Raising a lower bound with batches of operators: 9 electrons in 8 orbitals of HC≡C···F···CH₂OH with F 2.53 Å from C2 and 1.43 Å from C5

The reacting complex HC≡C···F···CH₂OH, with F 2.53 Å from C2 and 1.43 Å from C5, in a straight line. Bond lengths in Å: C2–C3 1.19. We keep 9 electrons in 8 localized ROHF/6-31G orbitals of the doublet, and freeze the other 30. Filled in the mean field: 1 = σ(F–C5), 2 = p(F), 3 = π(C2–C3), 4 = π′(C2–C3). Half filled: 5 = sp(C2). Empty: 6 = π*(C2–C3), 7 = π*′(C2–C3), 8 = σ*(F–C5).

Let a_p and b_p remove an up and a down electron from orbital p, and E_pq = a_p†a_q + b_p†b_q. Then H = Σ h_pq E_pq + ½ Σ (pq|rs) (E_pq E_rs − δ_qr E_ps) is defined by these rounded integrals, with h_pq = h_qp and (pq|rs) = (qp|rs) = (rs|pq). Any others are set to zero. That can drop small repulsion integrals, apart from their mean field, which we add to h. With that and the rounding, this H is only a model of the active space. Energies are in millihartree.
h11 = −4094, h22 = −3828, h33 = −2783, h44 = −2783, h55 = −3110, h66 = −2498, h77 = −2498, h88 = −2554, h12 = −5, h15 = 2, h18 = −624, h23 = 4, h24 = −3, h26 = −17, h27 = 16, h28 = 21, h36 = −228, h47 = −230, h58 = −55
(11|11) = 860, (11|22) = 725, (11|33) = 149, (11|44) = 149, (11|55) = 212, (11|66) = 155, (11|77) = 155, (11|88) = 667, (22|22) = 885, (22|33) = 167, (22|44) = 167, (22|55) = 243, (22|66) = 174, (22|77) = 174, (22|88) = 546, (33|33) = 479, (33|44) = 440, (33|55) = 423, (33|66) = 486, (33|77) = 450, (33|88) = 136, (44|44) = 479, (44|55) = 423, (44|66) = 450, (44|77) = 486, (44|88) = 136, (55|55) = 669, (55|66) = 463, (55|77) = 463, (55|88) = 187, (66|66) = 516, (66|77) = 476, (66|88) = 140, (77|77) = 516, (77|88) = 140, (88|88) = 630
(12|12) = 60, (15|15) = 3, (18|18) = 179, (28|28) = 22, (34|34) = 20, (35|35) = 28, (36|36) = 141, (37|37) = 14, (45|45) = 28, (46|46) = 14, (47|47) = 141, (56|56) = 47, (57|57) = 48, (58|58) = 3, (67|67) = 20
(11|15) = 31, (11|18) = 144, (11|26) = 8, (11|27) = −6, (11|28) = −6, (11|36) = 27, (11|47) = 27, (11|58) = −7, (22|15) = 20, (22|18) = 204, (22|26) = 10, (22|27) = −7, (22|28) = −9, (22|36) = 33, (22|47) = 33, (22|58) = 3, (33|15) = −12, (33|18) = 17, (33|26) = −2, (33|36) = −2, (33|58) = 17, (44|15) = −12, (44|18) = 17, (44|26) = −2, (44|27) = 2, (44|36) = −2, (44|47) = −2, (44|58) = 17, (55|15) = −24, (55|18) = 32, (55|26) = −2, (55|36) = 128, (55|47) = 128, (55|58) = 28, (66|15) = −14, (66|18) = 18, (66|26) = −2, (66|36) = 5, (66|47) = 4, (66|58) = 19, (77|15) = −14, (77|18) = 18, (77|26) = −2, (77|27) = 2, (77|36) = 4, (77|47) = 5, (77|58) = 19, (88|15) = 26, (88|18) = 18, (88|26) = 6, (88|27) = −4, (88|28) = −3, (88|36) = 23, (88|47) = 23, (88|58) = −14
(12|28) = 29, (15|36) = −5, (15|47) = −5, (15|58) = −2, (16|56) = −2, (17|57) = −2, (18|26) = 3, (18|27) = −2, (18|28) = −4, (18|36) = 6, (18|47) = 6, (18|58) = 12, (34|67) = 18, (35|38) = 2, (35|56) = 31, (35|68) = 2, (36|47) = 113, (36|58) = 7, (37|46) = 14, (38|56) = 2, (45|48) = 2, (45|57) = 31, (45|78) = 2, (47|58) = 7, (48|57) = 2, (56|68) = 3, (57|78) = 3

E₀ is the lowest energy of this finite-basis H for 9 electrons with total spin 1/2. ⟨H⟩ is linear in the moments γ_pq = ⟨E_pq⟩ and Γ(pq|rs) = ⟨E_pq E_rs⟩ − δ_qr γ_ps, the spin-free one- and two-electron reduced density matrices (RDMs). As H is real, we can take the state to be real, with γ_pq = γ_qp and Γ(pq|rs) = Γ(rs|pq) = Γ(qp|sr). Minimizing ⟨H⟩ over all values of the moments that meet a chosen set of necessary conditions is a semidefinite program, and gives a lower bound (the variational 2-RDM method, or bootstrap).

Our operators are the excitations E_pq, the triplet excitations M_pq = √6 b_p†a_q, the singlet pairs S_pq = b_q a_p + b_p a_q, the triplet pairs T_pq = √6 a_q a_p, the hole pairs S† and T†, and c_p = √2 a_p and c†. The square roots only clear fractions. Averaging a state over all directions of its spin leaves γ and Γ unchanged, so we always do so, for trial states too. Then γ and Γ determine the averages of our operators' products.

The N-representability conditions that we impose are:
- Sum rules, two for the number of electrons and one for the total spin: Σ γ_pp = 9, Σ_r Γ(pq|rr) = 8γ_pq and Σ Γ(pq|qp) = −24.
- Box bounds: 0 ≤ γ_pp ≤ 2, 0 ≤ Γ(pp|qq) ≤ 4, and any other γ is within ±1 and Γ within ±2.
- ⟨A†A⟩ ≥ 0 for each single operator A above.
- The square O†O has ⟨O†O⟩ ≥ 0 for every real combination O of the operators in a chosen basis, so that their moment matrix ⟨A†B⟩ is positive semidefinite. It has a block for each type of operator, and the constant 1 counts as type E. Complete blocks give the P (S, T), Q (S†, T†) and G (E, M) conditions.

This H is small enough to diagonalize, so we do that first. To make a trial state, we take the main kets of the exact lowest state, and optimize and round their amplitudes. This trial state, which we don't normalize, gives an upper bound. In its kets, pq creates the singlet pair a_p†b_q† + a_q†b_p†, pp creates a_p†b_p†, and a lone p creates a_p†.
ψ = 100|11 22 33 44 5⟩ − 15|11 22 33 77 5⟩ − 15|11 22 44 66 5⟩ + 10|11 22 33 57 4⟩ − 10|11 22 35 44 6⟩ − 9|22 33 44 88 5⟩ + 5|11 22 33 47 5⟩ − 5|11 22 36 44 5⟩ − 5|11 22 36 47 5⟩ + 4|11 22 34 67 5⟩ + 4|11 22 66 77 5⟩ − |11 22 56 77 3⟩ − |11 22 57 66 4⟩ + |22 33 77 88 5⟩ + |22 35 44 88 6⟩ + |22 36 47 88 5⟩ + |22 44 66 88 5⟩
Its energy is U ≈ −17909.337, and its correlation energy, counted from its first ket, is 97. The orbitals hold 1.98, 2.00, 1.92, 1.92, 1.00, 0.08, 0.08 and 0.02 electrons. By the gap we mean U minus the lower bound, and by a gain or loss a rise or fall of the lower bound. We also solve with complete blocks beforehand, and use that bound and E₀ to judge our progress and decide when to stop.

We start with these operators in the basis:
Complete blocks: S, T
The bound is then −20195.

For a large molecule, one solve for each operator is too slow, so here we add batches of up to 10. A candidate is an operator or small group that would give its block a negative eigenvalue at the minimizer, and its square is that of the lowest eigenvector. In each round we shortlist up to 80 candidates, by cheap estimates that use ψ. Choices are made before rounding, and ties or very near ties are broken arbitrarily. Gains, losses and computed bounds follow from the rounded gaps, so a very small gain or loss shows as zero. Moments, matrix entries, weights and other diagnostics are each rounded from unrounded values, so they can disagree in the last digits, or show as zero when small. Numbers are computed in floating point unless they are called proved. Proved bounds are rounded outwards, and the windows between them come from the printed numbers, as do percentages. By the minimizer we mean the optimal moments, taken near their analytic centre if they aren't unique.

If a square averages to −v at the minimizer, forcing it up to zero should raise the bound by about kv²/2, where k is its stiffness. A new operator often gains more than that, since it allows other squares too. One extra solve gives the stiffness of every square: 1/k = gᵀ(∇²Φ)⁻¹g, where g is the gradient of that average with respect to the independent moments, and Φ = −μ Σ log det is the interior-point solver's barrier, summed over the blocks and scalar inequalities, at the central path's point with μ = gap/200.

Candidates can overlap, if they push the minimizer the same way. With C_ij = g_iᵀ(∇²Φ)⁻¹g_j, the overlap of two is C_ij/√(C_ii C_jj), and a batch's joint estimate is the maximum of w·v − wᵀCw/2 over weights w ≥ 0. We fill batches in several ways: by violation per operator, by estimate per operator, by whatever adds most to the joint estimate per operator, and by estimate within each of the two most promising blocks, if that gives a full batch that is new. To offset the factors √6, we divide the violations in blocks M, T and T† by 3 before comparing them. We then solve again for each batch and keep the best. The gains of single candidates and pairs are shown only for comparison, and the pairs are mostly those with the lowest and highest overlaps.

The dual solution is a certificate: it writes ⟨H⟩ as the bound plus nonnegative terms, such as weighted squares. A term's slack is its value in ψ, so the slacks add up to the gap and show where the bound, or ψ, falls short. In a tight certificate, an operator's square can therefore have a large weight only if the operator nearly annihilates ψ. A certificate's split into squares isn't unique, so squares that we quote in different places can come from different splits.

Round 1. The gap is 2286.
The off-diagonal moments that lower the minimizer's energy most, relative to ψ, are γ18 = 0.94 (0.00 in ψ; coefficient −1248 in ⟨H⟩, counting every term with this moment), Γ(36|55) = −1.86 (0.00 in ψ; coefficient 256 in ⟨H⟩) and Γ(47|55) = −1.84 (0.00 in ψ; coefficient 256 in ⟨H⟩).
The candidates in any of the batches:
add | lowest eigenvector of the enlarged matrix | eigenvalue −v | eigenvector's square in ψ | k | kv²/2 | gain
M13, M23, M53, M83 | 0.5 M13 + 0.5 M53 + 0.5 M83 − 0.5 M23 | −8.1 | 2.1 | 5.0 | 164 | 67
S11†, S12†, S18† | 0.7 S11† + 0.6 S18† − 0.5 S12† | −3.4 | 0.01 | 71 | 410 | 432
S11†, S18† | 0.7 S11† + 0.7 S18† | −2.1 | 0.02 | 240 | 529 | 429
S12†, S22†, S28† | 0.6 S22† − 0.6 S28† − 0.5 S12† | −3.2 | 0 | 55 | 282 | 367
S12†, S28† | 0.7 S12† + 0.7 S28† | −1.0 | 0 | 1600 | 800 | 352
S22†, S28† | 0.7 S22† − 0.7 S28† | −2.0 | 0 | 74 | 148 | 24
T12†, T28† | 0.7 T12† − 0.7 T28† | −3.0 | 0 | 260 | 1170 | 660
T18†, T58† | 0.7 T18† + 0.7 T58† | −3.1 | 1.5 | 34 | 163 | 60
c1†, c2†, c5†, c8† | 0.5 c5† + 0.5 c8† + 0.5 c1† − 0.5 c2† | −1.7 | 0.79 | 240 | 347 | 62
Some pairs of them:
one | other | overlap | gain from both
S11†, S12†, S18† | S22†, S28† | 0.63 | 750
S11†, S18† | S22†, S28† | −0.03 | 494
S11†, S18† | T12†, T28† | 0.19 | 741
S12†, S22†, S28† | c1†, c2†, c5†, c8† | 0.66 | 398
The batches:
filled by | candidates | sum of estimates | joint estimate | gain
most violated | S11†, S12†, S18†; S22†, S28†; M13, M23, M53, M83 | 722 | 478 | 760
highest estimates | T12†, T28†; S12†, S28†; S11†, S18†; c1†, c2†, c5†, c8† | 2846 | 1800 | 795
best joint estimate | T12†, T28†; S11†, S18†; S12†, S22†, S28†; T18†, T58† | 2144 | 1777 | 822
We keep S11†, S12†, S18†, S22†, S28†, T12†, T18†, T28† and T58†. Since S11† puts an electron into the nearly full σ(F–C5), it nearly annihilates ψ, and its square averages to only 0.032 there. The new certificate has S11† in the square of S11† + 0.85 S18† + 0.13 S22† + …, with weight 110, and its cross terms with S11† supply −374 of the coefficient −1248 of γ18 in ⟨H⟩.

Round 2. The gap is 1464.
Terms with most slack, taking at most one from each block: the square of T12 − 0.46 T28 − 0.29 T25 + 0.06 T16 + … with weight 46 has 284; the square of S12 + 0.21 S25 + 0.19 S28 − 0.1 S88 + … with weight 62 has 127.
Off the diagonal, the energy is lowered most by Γ(36|55) = −1.79 (0.00 in ψ; coefficient 256 in ⟨H⟩), Γ(47|55) = −1.78 (0.00 in ψ; coefficient 256 in ⟨H⟩) and Γ(36|47) = −0.88 (−0.27 in ψ; coefficient 226 in ⟨H⟩).
The candidates in any of the batches:
add | eigenvector | −v | in ψ | k | kv²/2 | gain
E36, E55, E74, E81 | 0.6 E36 + 0.5 E81 + 0.4 E55 + 0.4 E74 | −2.8 | 1.0 | 35 | 137 | 178
M15, M55 | 0.8 M55 + 0.6 M15 | −1.9 | 2.0 | 18 | 32 | 26
M31, M35, M41 | 0.7 M41 − 0.6 M31 − 0.4 M35 | −4.1 | 0.22 | 3.8 | 32 | 1
M51, M58 | 0.7 M51 − 0.7 M58 | −3.0 | 1.5 | 13 | 59 | 59
M52, M53, M54 | 0.6 M52 − 0.6 M53 + 0.5 M54 | −5.1 | 2.9 | 5.6 | 73 | 14
S15† | 0.7 S15† + 0.7 S11† − 0.3 S18† + … | −1.0 | 0.02 | 69 | 35 | 50
S25† | 0.7 S25† + 0.6 S12† − 0.4 S28† + … | −0.62 | <0.001 | 110 | 21 | 22
S55† | 0.7 S55† + 0.6 S11† − 0.3 S18† + … | −0.86 | 0.013 | 31 | 11 | 19
S58† | 0.6 S58† + 0.6 S18† − 0.4 S11† + … | −0.52 | 0.42 | 79 | 11 | 23
T15† | 0.7 T15† − 0.6 T58† − 0.4 T18† + … | −3.2 | 1.1 | 20 | 102 | 62
T16† | 0.7 T12† + 0.5 T58† + 0.5 T16† + 0.3 T18† + … | −0.71 | 0.80 | 16 | 4 | 8
T25† | 0.7 T25† − 0.6 T12† − 0.4 T28† + 0.03 T58† + … | −1.8 | <0.01 | 35 | 57 | 50
T35† | 0.7 T35† − 0.5 T58† + 0.4 T12† − 0.1 T18† + … | −1.4 | 0.93 | 9.3 | 9 | 4
T38† | 0.6 T58† + 0.5 T18† + 0.5 T38† − 0.2 T12† + … | −0.79 | 1.3 | 12 | 4 | 1
T45† | 0.7 T45† − 0.5 T58† − 0.4 T12† − 0.1 T18† + … | −1.4 | 0.93 | 9.2 | 9 | 2
T48† | 0.7 T58† + 0.5 T18† + 0.5 T48† + 0.3 T12† + … | −0.77 | 1.3 | 12 | 4 | 0
T57† | 0.6 T57† − 0.6 T12† − 0.5 T58† − 0.2 T18† + … | −0.65 | 1.8 | 14 | 3 | 2
T68† | 0.8 T28† + 0.4 T68† − 0.4 T12† − 0.3 T58† + … | −0.49 | 1.2 | 40 | 5 | 12
T78† | 0.8 T28† − 0.4 T12† − 0.4 T78† + 0.3 T58† + … | −0.41 | 1.1 | 43 | 4 | 5
Some pairs of them:
one | other | overlap | gain from both
M51, M58 | S15† | −0.06 | 95
S55† | S58† | 0.47 | 47
T38† | T45† | 0.02 | 4
T45† | T57† | 0.74 | 13
The batches:
filled by | candidates | sum of estimates | joint estimate | gain
most violated | T15†; S15†; S55†; E36, E55, E74, E81; S25†; T25†; S58† | 374 | 256 | 348
highest estimates | T15†; T25†; S15†; E36, E55, E74, E81; M51, M58; S25† | 411 | 258 | 319
best joint estimate | T15†; T25†; E36, E55, E74, E81; M52, M53, M54; S25† | 390 | 313 | 310
block M only | M51, M58; M52, M53, M54; M15, M55; M31, M35, M41 | 196 | 179 | 85
block T† only | T15†; T25†; T45†; T35†; T68†; T16†; T78†; T38†; T48†; T57† | 201 | 167 | 147
We keep E36, E55, E74, E81, S15†, S25†, S55†, S58†, T15† and T25†.

Round 3. The gap is 1116.
Slack in each block or other part of the certificate, leaving out any that rounds to zero: box bounds 3, single operators 124, E 128, S 469, S† 8, T 367, T† 17.
The candidates in any of the batches:
add | eigenvector | −v | in ψ | k | kv²/2 | gain
1 | 0.5 E55 + 0.5 E36 + 0.4 E74 − 0.6 + … | −0.42 | 0.20 | 630 | 56 | 60
E18 | 0.6 E36 + 0.6 E18 + 0.4 E74 + 0.3 E55 + … | −1.4 | 0.29 | 28 | 27 | 15
E22 | 0.7 E22 + 0.6 E36 + 0.4 E74 − 0.07 E81 + … | −1.0 | 2.0 | 19 | 10 | 11
E23 | 0.7 E23 + 0.5 E36 + 0.4 E55 + 0.4 E74 + … | −1.1 | 0.39 | 24 | 15 | 8
E32 | 0.7 E32 + 0.5 E74 + 0.4 E55 + 0.1 E81 + … | −1.5 | 0.75 | 17 | 19 | 6
E32, E42, E44 | 0.5 E32 − 0.5 E42 + 0.4 E55 − 0.4 E44 + … | −4.7 | 0.32 | 11 | 121 | 69
E42 | 0.7 E42 − 0.4 E36 − 0.4 E55 − 0.3 E74 + … | −2.1 | 0.38 | 18 | 40 | 9
E44 | 0.6 E44 − 0.5 E55 − 0.4 E36 − 0.4 E81 + … | −1.6 | 0.85 | 47 | 60 | 58
E47 | 0.7 E47 + 0.4 E74 + 0.4 E55 + 0.4 E81 + … | −1.5 | 0.65 | 57 | 64 | 101
E51 | 0.7 E51 − 0.5 E36 − 0.4 E74 − 0.2 E55 + … | −1.6 | 0.77 | 24 | 31 | 9
E58 | 0.7 E58 + 0.6 E74 + 0.2 E55 + 0.1 E81 + … | −1.2 | 0.75 | 23 | 17 | 5
E63 | 0.6 E63 + 0.6 E81 + 0.4 E74 + 0.3 E55 + … | −1.1 | 1.7 | 41 | 25 | 42
E85 | 0.7 E36 + 0.6 E85 + 0.3 E74 + 0.3 E55 + … | −0.93 | 0.53 | 27 | 12 | 9
E88 | 0.6 E88 − 0.6 E36 − 0.4 E55 − 0.2 E74 + … | −1.5 | 0.24 | 38 | 43 | 28
M14, M52, M53, M56 | 0.6 M53 − 0.5 M52 + 0.4 M14 − 0.4 M56 | −5.0 | 1.8 | 4.5 | 56 | 14
M25, M35, M45, M65 | 0.6 M45 − 0.5 M35 + 0.5 M25 + 0.4 M65 | −5.2 | 0.41 | 2.8 | 38 | 4
M38, M48 | 0.7 M38 − 0.7 M48 | −2.3 | <0.01 | 5.2 | 14 | 0
S44† | 0.7 S44† + 0.6 S15† − 0.2 S11† + 0.2 S58† + … | −1.3 | 0.09 | 6.5 | 5 | 1
Some pairs of them:
one | other | overlap | gain from both
1 | E22 | −0.55 | 118
E18 | E63 | 0.74 | 50
E32 | S44† | 0.00 | 6
M14, M52, M53, M56 | M25, M35, M45, M65 | 0.48 | 17
The batches:
filled by | candidates | sum of estimates | joint estimate | gain
most violated | E42; E44; E51; E88; E47; E32; E18; S44†; E58; E23 | 321 | 315 | 295
highest estimates | E47; E44; 1; E88; E42; E51; E18; E63; E32; E58 | 382 | 338 | 374
best joint estimate | E47; 1; E22; E63; E32, E42, E44; E51; E58; E85 | 336 | 455 | 403
block M only | M14, M52, M53, M56; M25, M35, M45, M65; M38, M48 | 108 | 80 | 23
We keep the constant, E22, E32, E42, E44, E47, E51, E58, E63 and E85.

Round 4. The gap is 713.
Terms with most slack: the square of E22 + 0.24 E51 − 0.2 E55 − 0.44 + … with weight 209 has 255; the square of T12 − 0.6 T28 + 0.33 T16 − 0.23 T17 + … with weight 9.2 has 56.
Off the diagonal, the energy is lowered most by Γ(36|55) = −0.48 (0.00 in ψ; coefficient 256 in ⟨H⟩), Γ(47|55) = −0.41 (0.00 in ψ; coefficient 256 in ⟨H⟩) and Γ(11|47) = −1.43 (0.00 in ψ; coefficient 54 in ⟨H⟩).
The candidates in any of the batches:
add | eigenvector | −v | in ψ | k | kv²/2 | gain
E11 | 0.7 E11 + 0.4 E47 + 0.3 E36 + 0.3 E74 + … | −2.5 | 1.6 | 18 | 56 | 210
E26 | 0.7 E26 − 0.5 E55 + 0.2 E22 + 0.2 E44 + … | −0.95 | 0.25 | 25 | 11 | 13
E27 | 0.8 E27 + 0.4 E55 − 0.3 E85 + 0.2 E74 + … | −1.2 | 0.23 | 17 | 12 | 9
E33 | 0.6 E33 − 0.3 E22 − 0.3 E47 − 0.3 E74 + … | −1.6 | 0.38 | 27 | 35 | 123
E34 | 0.7 E34 + 0.5 E51 + 0.4 E58 + 0.2 E55 + … | −1.3 | 0.45 | 6.5 | 5 | 0
E38, E48 | 0.6 E48 − 0.6 E38 + 0.4 E58 + 0.3 E55 + … | −2.0 | 0.06 | 6.2 | 12 | 0
E43 | 0.7 E43 + 0.5 E32 + 0.3 E42 + 0.2 E85 + … | −1.1 | 0.18 | 11 | 7 | 2
E48 | 0.7 E48 − 0.4 E51 + 0.3 E55 + 0.3 E58 + … | −1.2 | 0.30 | 8.3 | 6 | 0
E62 | 0.7 E62 − 0.5 E55 + 0.3 E22 − 0.2 E32 + … | −1.0 | 1.2 | 20 | 10 | 13
E66 | 0.6 E66 − 0.5 E22 + 0.3 E44 + 0.2 E81 + … | −0.88 | 0.56 | 59 | 23 | 93
E72 | 0.7 E72 − 0.4 E58 − 0.3 E42 + 0.3 E55 + … | −1.5 | 1.0 | 12 | 14 | 9
E77 | 0.6 E77 − 0.5 E22 + 0.4 E58 + 0.3 E44 + … | −0.90 | 0.48 | 35 | 14 | 94
E88 | 0.7 E88 + 0.4 E22 − 0.4 E44 − 0.3 E36 + … | −1.5 | 0.19 | 18 | 20 | 430
S23† | 0.6 S23† + 0.5 S55† + 0.4 S58† + 0.4 S15† + … | −0.95 | 0.17 | 7.5 | 3 | 1
S24† | 0.8 S55† − 0.6 S24† − 0.08 S15† + 0.06 S22† + … | −1.8 | <0.01 | 5.5 | 9 | 2
S33† | 0.7 S33† + 0.7 S55† − 0.2 S15† − 0.1 S58† + … | −2.3 | 0.07 | 7.9 | 21 | 6
S34† | 0.7 S34† + 0.7 S55† + 0.1 S22† − 0.1 S15† + … | −1.2 | 0.02 | 5.5 | 4 | 1
S35† | 0.7 S35† + 0.6 S25† − 0.2 S55† − 0.1 S12† + … | −1.1 | 0.04 | 10 | 6 | 2
S36† | 0.7 S55† + 0.7 S36† − 0.05 S15† + … | −0.72 | 0.017 | 95 | 25 | 14
S44† | 0.7 S44† + 0.5 S15† − 0.4 S55† + 0.4 S58† + … | −1.3 | 0.19 | 5.0 | 4 | 1
S45† | 0.7 S45† − 0.7 S25† + 0.2 S55† + 0.2 S12† + … | −1.0 | 0.03 | 10 | 5 | 1
S47† | 0.7 S55† + 0.7 S47† − 0.08 S15† − 0.03 S58† + … | −0.76 | 0.017 | 87 | 25 | 12
S77† | 0.9 S55† + 0.5 S77† − 0.2 S15† − 0.1 S58† + … | −0.75 | 0.79 | 37 | 10 | 7
Some pairs of them:
one | other | overlap | gain from both
E26 | E62 | 0.78 | 15
E27 | E72 | 0.81 | 10
E66 | E77 | −0.18 | 238
S35† | S36† | 0.02 | 16
The batches:
filled by | candidates | sum of estimates | joint estimate | gain
most violated | E11; S33†; S24†; E33; E88; E72; E34; S44†; S34†; E48 | 174 | 138 | 603
highest estimates | E11; E33; S47†; S36†; E66; E88; S33†; E77; E72; E27 | 245 | 169 | 587
best joint estimate | E11; E33; S47†; S36†; E72; E88; E26; S33†; E38, E48 | 219 | 181 | 605
block E only | E11; E33; E66; E88; E77; E72; E27; E26; E62; E43 | 202 | 128 | 605
block S† only | S47†; S36†; S33†; S77†; S24†; S35†; S45†; S44†; S34†; S23† | 112 | 84 | 81
We keep E11, E26, E33, E38, E48, E72, E88, S33†, S36† and S47†. The sum E11 + E88 counts the electrons in σ(F–C5) and σ*(F–C5) together, and that number fluctuates much less than its parts: its variance is 0 in ψ, against 0.032 for E11 alone. The new certificate has E11 in the square of E22 + 0.89 E11 + 0.83 E88 − 3.68 + …, with weight 247.

Round 5. The gap is 108.2.
Slack by part: single operators 6, E 19, S 59, S† 5, T 17, T† 2.
Terms with most slack: the square of S55 + 0.93 S44 + 0.91 S33 + 0.75 S77 + … with weight 6.3 has 31; the square of E36 + 0.97 E47 − 0.7 E22 + 1.32 + … with weight 90 has 8.
Off the diagonal, the energy is lowered most by Γ(18|22) = −0.13 (0.00 in ψ; coefficient 408 in ⟨H⟩), Γ(34|34) = −1.79 (0.00 in ψ; coefficient 20 in ⟨H⟩), Γ(18|18) = −0.36 (−0.18 in ψ; coefficient 179 in ⟨H⟩) and Γ(47|47) = −0.40 (−0.29 in ψ; coefficient 141 in ⟨H⟩).
The candidates in any of the batches:
add | eigenvector | −v | in ψ | k | kv²/2 | gain
E15 | 0.7 E15 − 0.4 E47 − 0.4 E36 − 0.4 E42 + … | −0.92 | 0.077 | 3.1 | 1.3 | 8.6
E18 | 0.8 E18 + 0.4 E55 − 0.3 E72 − 0.2 E44 + … | −0.46 | 0.17 | 36 | 3.8 | 20.0
E23 | 0.7 E23 + 0.5 E22 − 0.4 E33 − 0.3 E42 + … | −0.70 | 0.24 | 7.0 | 1.7 | 2.2
E27 | 0.8 E27 + 0.4 E44 − 0.3 E81 − 0.2 E55 + … | −0.51 | 0.22 | 16 | 2.1 | 3.3
E31 | 0.7 E31 − 0.6 E42 − 0.3 E32 − 0.1 E51 + … | −0.83 | 0.10 | 0.61 | 0.2 | 0.0
E34, E43 | 0.7 E43 + 0.6 E34 + 0.2 E11 − 0.2 E42 + … | −2.1 | 0.12 | 1.1 | 2.4 | 18.9
M13, M56 | 0.7 M13 + 0.7 M56 | −0.81 | 0.075 | 3.8 | 1.2 | 0.8
M18, M81 | M18 − 0.2 M81 | −0.16 | 0.052 | 720 | 9.2 | 14.7
M22, M23 | 0.7 M23 − 0.7 M22 | −1.1 | 0 | 4.4 | 2.7 | 1.4
M22, M32 | 0.7 M32 − 0.7 M22 | −2.3 | 0.12 | 1.3 | 3.4 | 1.6
M23, M33 | 0.7 M23 − 0.7 M33 | −1.0 | 0.05 | 3.9 | 2.0 | 1.3
M34, M43 | 0.7 M34 − 0.7 M43 | −5.2 | 0.18 | 4.9 | 66 | 17.1
S14† | 0.7 S14† + 0.6 S25† − 0.3 S12† + 0.08 S11† + … | −1.3 | <0.01 | 0.85 | 0.7 | 0.0
S23† | 0.7 S23† + 0.7 S22† − 0.3 S55† + 0.1 S18† + … | −0.82 | <0.001 | 4.7 | 1.6 | 1.9
S24† | 0.7 S24† + 0.4 S33† − 0.4 S22† + 0.3 S15† + … | −1.1 | 0.02 | 1.7 | 1.0 | 1.9
S26† | 0.7 S26† − 0.6 S36† − 0.2 S15† − 0.1 S18† + … | −0.34 | 0.018 | 18 | 1.0 | 1.3
S27† | 0.7 S27† + 0.5 S47† − 0.4 S22† + 0.07 S36† + … | −0.34 | 0.011 | 24 | 1.4 | 1.7
S38† | 0.7 S28† − 0.7 S38† − 0.06 S18† + 0.06 S25† + … | −0.39 | 0.038 | 33 | 2.5 | 1.7
S44† | 0.7 S33† + 0.7 S44† + … | −3.5 | 0.09 | 15 | 92 | 24.8
S45† | 0.7 S45† + 0.6 S25† + 0.4 S12† + 0.07 S55† + … | −1.3 | 0.03 | 1.5 | 1.3 | 0.7
S48† | 0.7 S48† + 0.7 S28† + 0.2 S18† − 0.2 S25† + … | −0.30 | 0.039 | 21 | 0.9 | 1.0
S77† | S33† − 0.2 S77† + 0.1 S47† + 0.1 S15† + … | −0.13 | 0.24 | 99 | 0.8 | 0.7
S88† | S11† + 0.2 S88† − 0.2 S18† + 0.1 S22† + … | −0.14 | 0.038 | 1300 | 13 | 17.1
T38† | 0.7 T28† − 0.7 T38† − 0.08 T18† − 0.05 T15† + … | −1.1 | 0.12 | 4.6 | 2.8 | 1.6
Some pairs of them:
one | other | overlap | gain from both
E15 | S45† | −0.23 | 9.2
E23 | M23, M33 | 0.37 | 2.2
M22, M32 | T38† | 0.91 | 1.6
M34, M43 | S44† | 0.96 | 24.8
The batches:
filled by | candidates | sum of estimates | joint estimate | gain
most violated | S44†; S14†; S45†; S24†; E34, E43; E15; M34, M43; E31 | 164.9 | 99 | 36.0
highest estimates | S44†; M34, M43; S88†; M18, M81; E18; T38†; S38†; E27 | 191.4 | 114 | 54.0
best joint estimate | S44†; S88†; E23; E27; S27†; M22, M23; E15; S45†; S14† | 116.2 | 120 | 54.8
block S† only | S44†; S88†; S38†; S23†; S27†; S45†; S26†; S24†; S48†; S77† | 115.5 | 116 | 49.5
block M only | M34, M43; M18, M81; M22, M32; M23, M33; M13, M56 | 81.8 | 79 | 37.0
We keep E15, E23, E27, M22, M23, S14†, S27†, S44†, S45† and S88†. Since E15 puts an electron into the nearly full σ(F–C5), it nearly annihilates ψ, and its square averages to only 0.0080 there. The new certificate has E15 in the square of E15 + 0.72 E88 − 0.21 E47 − 0.9 + …, with weight 16, and its cross terms with E15 supply −6.8 of the coefficient −10 of Γ(15|74) in ⟨H⟩.

Round 6. The gap is 53.4.
Slack by part: single operators 5, E 11, S 20, S† 4, T 12, T† 1.
Terms with most slack: the square of E36 + 0.98 E47 + 0.6 E55 − 1.54 + … with weight 132 has 7; the square of S57 + 0.41 S45 + 0.07 S48 + 0.07 S78 + … with weight 70 has 6.
Off the diagonal, the energy is lowered most by Γ(18|22) = −0.12 (0.00 in ψ; coefficient 408 in ⟨H⟩), Γ(36|36) = −0.41 (−0.29 in ψ; coefficient 141 in ⟨H⟩), Γ(47|47) = −0.41 (−0.29 in ψ; coefficient 141 in ⟨H⟩) and Γ(11|18) = −0.06 (0.00 in ψ; coefficient 288 in ⟨H⟩).
The candidates in any of the batches:
add | eigenvector | −v | in ψ | k | kv²/2 | gain
E18 | 0.7 E18 + 0.5 E55 − 0.2 E33 − 0.2 E27 + … | −0.32 | 0.041 | 55 | 2.8 | 7.4
E34 | 0.7 E34 + 0.5 E22 − 0.4 E55 − 0.3 E11 + … | −1.9 | 0.06 | 0.35 | 0.6 | 0.0
E35, E45 | 0.7 E45 + 0.5 E35 − 0.4 E23 − 0.1 E11 + … | −2.5 | 0.06 | 0.37 | 1.2 | 0.0
E37 | 0.7 E37 + 0.5 E11 − 0.3 E55 − 0.3 E22 + … | −0.60 | 0.013 | 1.9 | 0.3 | 0.0
E43 | 0.7 E43 + 0.5 E22 − 0.4 E55 − 0.3 E11 + … | −1.9 | 0.05 | 0.34 | 0.6 | 0.0
E45 | 0.7 E45 − 0.7 E23 − 0.1 E11 + 0.1 E33 + … | −1.6 | 0.03 | 0.33 | 0.4 | 0.0
E46 | 0.7 E46 + 0.5 E22 − 0.4 E55 − 0.3 E11 + … | −0.85 | 0.008 | 1.6 | 0.6 | 0.0
E53 | 0.7 E42 + 0.6 E53 + 0.1 E33 − 0.1 E44 + … | −1.6 | 0.46 | 0.34 | 0.4 | 0.0
E54 | 0.7 E32 − 0.6 E54 + 0.2 E11 − 0.2 E33 + … | −1.2 | 0.42 | 0.35 | 0.3 | 0.0
E66 | 0.7 E33 + 0.4 E66 − 0.4 E44 + 0.2 E26 + … | −0.038 | 0.023 | 430 | 0.3 | 1.5
E77 | 0.7 E44 + 0.4 E77 − 0.4 E33 − 0.3 E26 + … | −0.039 | 0.030 | 360 | 0.3 | 1.5
M11 | 0.7 M11 + 0.7 M23 + … | −3.5 | 0 | 0.080 | 0.5 | 0.1
S13† | 0.7 S13† − 0.7 S12† − 0.1 S22† − 0.09 S45† + … | −1.8 | <0.01 | 0.30 | 0.5 | 0.0
S23† | 0.7 S23† + 0.5 S12† + 0.3 S15† − 0.2 S44† + … | −0.91 | 0.006 | 0.26 | 0.1 | 0.0
S24† | 0.7 S24† − 0.5 S12† + 0.3 S25† − 0.3 S15† + … | −1.5 | <0.01 | 0.30 | 0.3 | 0.1
S26† | 0.7 S26† − 0.5 S25† − 0.3 S45† + 0.2 S14† + … | −0.33 | 0.005 | 2.5 | 0.1 | 0.1
S34† | 0.7 S34† + 0.5 S45† + 0.3 S25† + 0.2 S33† + … | −0.88 | 0.036 | 0.34 | 0.1 | 0.0
S35† | 0.7 S35† + 0.6 S45† + 0.2 S55† + 0.2 S14† + … | −1.1 | 0.05 | 0.62 | 0.4 | 0.1
S56† | 0.8 S45† − 0.3 S56† − 0.3 S36† + 0.3 S14† + … | −0.16 | 0.16 | 8.4 | 0.1 | 0.0
S57† | 0.9 S45† + 0.3 S57† + 0.04 S25† + … | −0.13 | 0.049 | 320 | 2.7 | 3.1
S66† | 0.9 S33† + 0.4 S44† + 0.2 S66† + 0.05 S55† + … | −0.17 | 0.036 | 220 | 3.2 | 2.1
S77† | 0.9 S44† + 0.3 S33† + 0.2 S77† + 0.05 S58† + … | −0.17 | 0.033 | 230 | 3.3 | 2.2
T24† | 0.7 T24† + 0.7 T15† − 0.1 T25† + 0.09 T12† + … | −3.5 | 0.01 | 0.10 | 0.6 | 0.0
T34† | 0.7 T25† − 0.7 T34† + 0.2 T15† + 0.05 T12† + … | −3.4 | 0.01 | 0.10 | 0.6 | 0.0
Some pairs of them:
one | other | overlap | gain from both
E34 | E43 | 0.99 | 0.3
E37 | E77 | 0.01 | 1.5
E45 | E54 | 1.00 | 0.0
E45 | S34† | −0.21 | 0.0
The batches:
filled by | candidates | sum of estimates | joint estimate | gain
most violated | E43; E34; S13†; E45; E53; S24†; E54; T24†; M11; T34† | 4.8 | 2.6 | 0.5
highest estimates | S77†; S66†; E18; S57†; T24†; E34; E43; E35, E45; T34† | 15.6 | 13 | 17.1
best joint estimate | S77†; E18; S57†; S66†; T24†; E43; T34†; E46; M11; S24† | 15.2 | 14 | 16.7
block S† only | S77†; S66†; S57†; S13†; S35†; S24†; S26†; S34†; S23†; S56† | 10.8 | 10 | 15.7
block E only | E18; E34; E43; E35, E45; E46; E53; E37; E66; E77 | 7.1 | 5.1 | 10.6
We keep E18, E34, E35, E43, E45, S57†, S66†, S77†, T24† and T34†.

Round 7. The gap is 36.3.
Terms with most slack: the square of S56 + 0.41 S35 + 0.07 S68 + … with weight 74 has 6; the square of E36 + 0.95 E47 + 0.47 E55 − 0.82 + … with weight 156 has 4.1.
The candidates in any of the batches:
add | eigenvector | −v | in ψ | k | kv²/2 | gain
E12 | 0.7 E12 + 0.4 E35 − 0.3 E47 + 0.3 E45 + … | −1.0 | 0.04 | 0.30 | 0.2 | 0.0
E13 | 0.7 E13 − 0.6 E43 − 0.3 E42 − 0.2 E55 + … | −1.9 | 0.05 | 0.26 | 0.5 | 0.0
E14 | 0.7 E14 − 0.5 E23 − 0.4 E32 + 0.2 E27 + … | −1.4 | 0.03 | 0.27 | 0.3 | 0.0
E16 | 0.7 E16 + 0.6 E42 + 0.2 E15 − 0.2 E26 + … | −0.45 | 0.066 | 1.3 | 0.1 | 0.0
E24 | 0.7 E24 + 0.6 E26 + 0.3 E27 + 0.2 E15 + … | −0.55 | 0.002 | 1.2 | 0.2 | 0.0
E31 | 0.7 E31 − 0.6 E34 + 0.2 E45 − 0.2 E55 + … | −1.8 | 0.09 | 0.25 | 0.4 | 0.0
E41 | 0.7 E41 − 0.4 E23 − 0.4 E32 − 0.3 E43 + … | −1.4 | 0.08 | 0.27 | 0.3 | 0.0
E46 | 0.7 E46 − 0.4 E22 + 0.4 E11 + 0.3 E23 + … | −0.55 | 0.030 | 0.94 | 0.1 | 0.0
E65 | 0.8 E35 + 0.4 E65 + 0.4 E15 + 0.09 E11 + … | −0.17 | 0.068 | 30 | 0.4 | 4.2
E66 | 0.6 E66 + 0.5 E18 + 0.4 E33 − 0.3 E15 + … | −0.048 | 0.0065 | 140 | 0.2 | 0.3
E76 | 0.7 E43 + 0.4 E76 − 0.4 E23 − 0.2 E26 + … | −0.050 | 0.012 | 99 | 0.1 | 1.0
M11 | 0.7 M11 + 0.7 M23 | −2.9 | 0 | 0.053 | 0.2 | 0.0
M33, M41 | 0.7 M41 + 0.6 M33 + 0.5 M23 + … | −3.8 | 0.15 | 0.064 | 0.5 | 0.0
S13† | 0.7 S13† − 0.7 S12† − 0.1 S44† + 0.08 S15† + … | −1.5 | <0.01 | 0.20 | 0.2 | 0.0
S16† | 0.7 S16† − 0.5 S14† + 0.5 S15† + 0.2 S36† + … | −0.27 | 0.011 | 2.5 | 0.1 | 0.0
S17† | 0.7 S17† + 0.7 S45† − 0.1 S14† + 0.09 S57† + … | −0.25 | 0.021 | 9.2 | 0.3 | 0.1
S23† | 0.7 S23† − 0.7 S11† + 0.2 S45† − 0.07 S15† + … | −1.7 | 0.01 | 0.085 | 0.1 | 0.0
S24† | 0.7 S24† + 0.6 S15† − 0.3 S11† + 0.2 S27† + … | −1.1 | <0.01 | 0.19 | 0.1 | 0.0
S26† | 0.7 S26† + 0.6 S12† − 0.4 S15† − 0.2 S14† + … | −0.38 | 0.002 | 1.6 | 0.1 | 0.0
S34† | 0.7 S34† − 0.7 S12† − 0.1 S14† − 0.09 S15† + … | −1.7 | 0.02 | 0.17 | 0.2 | 0.0
S35† | 0.7 S35† + 0.5 S14† − 0.5 S15† + 0.1 S27† + … | −0.80 | 0.029 | 0.44 | 0.1 | 0.0
S37† | 0.7 S12† + 0.7 S37† − 0.2 S15† − 0.1 S14† + … | −0.19 | 0.026 | 3.8 | 0.1 | 0.0
S67† | 0.9 S12† + 0.2 S67† + 0.2 S14† + 0.1 S15† + … | −0.14 | 0.11 | 7.2 | 0.1 | 0.0
T13† | 0.7 T13† + 0.4 T12† − 0.4 T34† + 0.4 T24† + … | −2.4 | 0.01 | 0.11 | 0.3 | 0.0
Some pairs of them:
one | other | overlap | gain from both
E14 | E41 | 0.97 | 0.0
E46 | S16† | −0.13 | 0.0
E65 | S35† | 0.33 | 4.2
S34† | S67† | 0.98 | 3.7
The batches:
filled by | candidates | sum of estimates | joint estimate | gain
most violated | E13; E31; S23†; S34†; S13†; E14; E41; S24†; E12; M11 | 2.5 | 1.3 | 0.1
highest estimates | E13; E65; E31; T13†; S17†; E14; E41; S34†; M33, M41 | 3.2 | 1.5 | 4.6
best joint estimate | E13; E65; S17†; M11; E14; E24; E66; S23†; E76; S24† | 2.4 | 2.2 | 6.0
block E only | E13; E65; E31; E14; E41; E24; E12; E66; E46; E16 | 2.7 | 1.6 | 4.8
block S† only | S17†; S34†; S13†; S35†; S23†; S26†; S24†; S16†; S67†; S37† | 1.4 | 1.3 | 4.3
We keep E13, E14, E24, E65, E66, E76, M11, S17†, S23† and S24†. To see why E35 and E65 go together, note that E35|11 22 35 44 6⟩ = 2 E65|11 22 33 44 5⟩ and E35|11 22 36 44 5⟩ = −E65|11 22 33 44 5⟩. In ψ, |11 22 35 44 6⟩, |11 22 36 44 5⟩ and |11 22 33 44 5⟩ have amplitudes −10, −5 and 100, so they cancel in E35 + 0.15 E65. Its square averages to 0.026 in ψ, against 0.054 for E35 alone. The new certificate has E65 in the square of E35 + 0.26 E65 + 0.05 E13 + 0.04 E38 + …, with weight 47, and its cross terms with E65 supply 24 of the coefficient 62 of Γ(35|56) in ⟨H⟩.

With 69 operators added, the bound is −17939.6 and the gap is 30.3. We stop here, because none of the batches that we try next would close even a twentieth of the gap.

To judge what completing one block would gain, we can add up kv²/2 over the negative eigenvectors that it would have at the last minimizer:
block | lowest eigenvalue | Σ kv²/2 | gain
E | −2.3 | 2.0 | 4.7
M | −3.4 | 1.8 | 9.2
S† | −1.8 | 0.4 | 4.3
T† | −3.8 | 0.6 | 0.3
Completing every block, which gives all of P, Q and G, would leave a gap of 16.55. Adding the T1 and T2 conditions as well, ⟨O†O + OO†⟩ ≥ 0 for every cubic O, would leave 4.39.

The sum-of-squares certificate for the conditions that we chose, rounded to rational numbers and verified in exact arithmetic, proves E₀ ≥ −17939.7. These are some of its main squares:
weight | operator | slack
365 | E18 + 0.36 E22 + 0.28 E11 − 1.28 + … | 0.8
285 | E88 + 0.99 E22 + 0.99 E11 − 4.08 + … | 0.1
180 | E47 + 0.68 E36 + 0.39 E55 − 0.46 + … | 3.0
171 | S88 − 0.3 S18 + 0.09 S11 − 0.05 S58 + … | 0.5
89 | E36 + 0.33 E55 + 0.19 E63 − 0.36 + … | 0.9
33 | S66 + 0.3 S55 + 0.21 S33 + 0.14 S77 + … | 0.6
The sum E11 + E88 counts the electrons in σ(F–C5) and σ*(F–C5) together, and that number fluctuates much less than its parts: its variance is 0 in ψ, against 0.032 for E88 alone.

With the trial state, we have proved −17939.7 ≤ E₀ ≤ −17909.3, a window of 30.4, or 31% of ψ's correlation energy. Our earlier diagonalization gave E₀ ≈ −17911.9, so the lower bound is off by 27.8 and the upper by 2.6.